Density-matrix conditions for a ring of 7 sites in the Hubbard model

The seven sites have one orbital each, and the seven bonds are 1–2–…–7 and 1–7. The Hamiltonian is H = −t Σ hᵢⱼ + U Σ nᵢ↑nᵢ↓, where hᵢⱼ = Σσ (c†ᵢσ cⱼσ + h.c.) hops along a bond. Here t = 1 and U = 8, so energies are in units of t.

We bound E₀, the lowest energy of this finite lattice model with five electrons and any spin, by minimizing ⟨H⟩ under conditions that every two-electron density matrix obeys. The dual solutions are verified in interval arithmetic.

Bounds are rounded outwards (lower ones down, upper ones up). Gaps, gains and their percentages come from the printed numbers.

The one-electron levels are −2, −1.247 (twice), 0.445 (twice) and 1.802 (twice), so five free electrons leave an open shell, with three in the two orbitals at −1.247. The best determinant found, with Sᶻ = 5/2, gives E₀ ≤ −3.603 and a Lanczos vector of spin 1/2 over 735 determinants gives E₀ ≤ −4.760, a correlation energy of 1.157.

Averaged over spin rotations and the 14 permutations of the sites that preserve H, the one- and two-electron density matrices have 68 distinct entries, which fix ⟨H⟩ and are tied by ⟨Σnᵢ⟩ = 5 and ⟨c†c(Σnᵢ − 5)⟩ = 0. Condition D asks for ⟨A†A⟩ ≥ 0 for every combination A of products cc, which gives blocks of 28 singlet and 21 triplet pairs. Alone, it lets all 10 electron pairs take the ground state of two electrons with the one-body terms divided by 4. That energy is at least −0.9074 for a singlet and −0.8118 for a triplet, so E₀ ≥ 10×(−0.9074) = −9.0740. This puts 4.06 electrons in one orbital.

Q does the same for c†c†, and G for c†c less a constant, with 49 charge and 49 spin operators. T1 and T2 ask for ⟨A†A + AA†⟩ ≥ 0 with A made of ccc or of c†cc, in which three-electron terms cancel; T2 has 343 spin-½ and 147 spin-3/2 operators. Symmetry splits the blocks further.

conditions | largest block | seconds | E₀ ≥ | gap/correlation energy
DQ | 16 | 0.06 | −6.369 | 139%
DG | 25 | 0.1 | −5.514 | 65%
DQG | 25 | 0.1 | −5.413 | 56%
DQG + T1 | 56 | 0.3 | −5.213 | 39%
DQG + T2 terms within a bond | 25 | 0.2 | −5.280 | 45%
DQG + T2 terms on any two sites | 67 | 0.3 | −5.116 | 31%
DQG + T1 + T2 | 172 | 2.2 | −4.950 | 16%
DQG at Sᶻ = ½, without the spin average | 49 | 0.5 | −5.311 | 48%

The optima found violate the missing conditions by these lowest eigenvalues, for A with a unit vector of coefficients over distinct products of spin orbitals.

optimum | Q (singlet, triplet) | G (charge, spin) | T1 (spin ½, 3/2) | T2 (spin ½, 3/2)
D | −1.2, −1.2 | −1.7, −6.1 | −1.5, −1.5 | −6.1, −6.1
DQ | imposed | −0.18, −0.19 | −0.078, −0.057 | −0.26, −0.30
DG | −0.086, ≥ 0 | imposed | −0.11, −0.014 | −0.14, −0.052
DQG | imposed | imposed | −0.060, −0.021 | −0.10, −0.041
DQG + T1 | imposed | imposed | imposed | −0.053, −0.021

A most violated T2 operator at the DQG optimum has 3%, 50% and 47% of its weight on one, two and three sites. Of the 0.463 that T1 and T2 gain together, T1 alone brings 43% and T2 within bonds 29%. Taking one block out of DQG lowers its unrounded bound by 2.579 for D's singlets, 0.292 for G's spin block, 0.102 for Q's singlets, 0.047 for G's charge block and 0.034 for D's triplets, and by under 0.001 for Q's triplets. Some of the uncertified optimal moments compare with the symmetry-averaged trial state's as follows.

moment | DQ | DQG | all five | trial state
⟨n₁↑n₁↓⟩ | 0.005 | 0.010 | 0.017 | 0.018
⟨h₁₂⟩ | 0.949 | 0.852 | 0.841 | 0.824
⟨S₁·S₂⟩ | −0.290 | −0.172 | −0.174 | −0.171
natural occupation 2 | 1.340 | 1.250 | 1.263 | 1.298
natural occupation 3 | 1.340 | 1.250 | 1.263 | 1.298
natural occupation 4 | 0.114 | 0.239 | 0.198 | 0.206

As U varies, the first three rungs give these lower bounds.

U | best determinant | trial spin | E₀ ≤ | DQ | DG | DQG | last gap/correlation energy
−4 | −11.630 | 1/2 | −12.672 | −41.211 | −13.763 | −13.754 | 104%
1 | −6.891 | 1/2 | −6.976 | −7.178 | −7.073 | −7.014 | 45%
2 | −6.061 | 1/2 | −6.378 | −6.891 | −6.591 | −6.503 | 39%
4 | −4.630 | 1/2 | −5.563 | −6.600 | −6.002 | −5.899 | 36%
8 | −3.603 | 1/2 | −4.760 | −6.369 | −5.514 | −5.413 | 56%
16 | −3.603 | 1/2 | −4.199 | −6.220 | −5.217 | −5.121 | 155%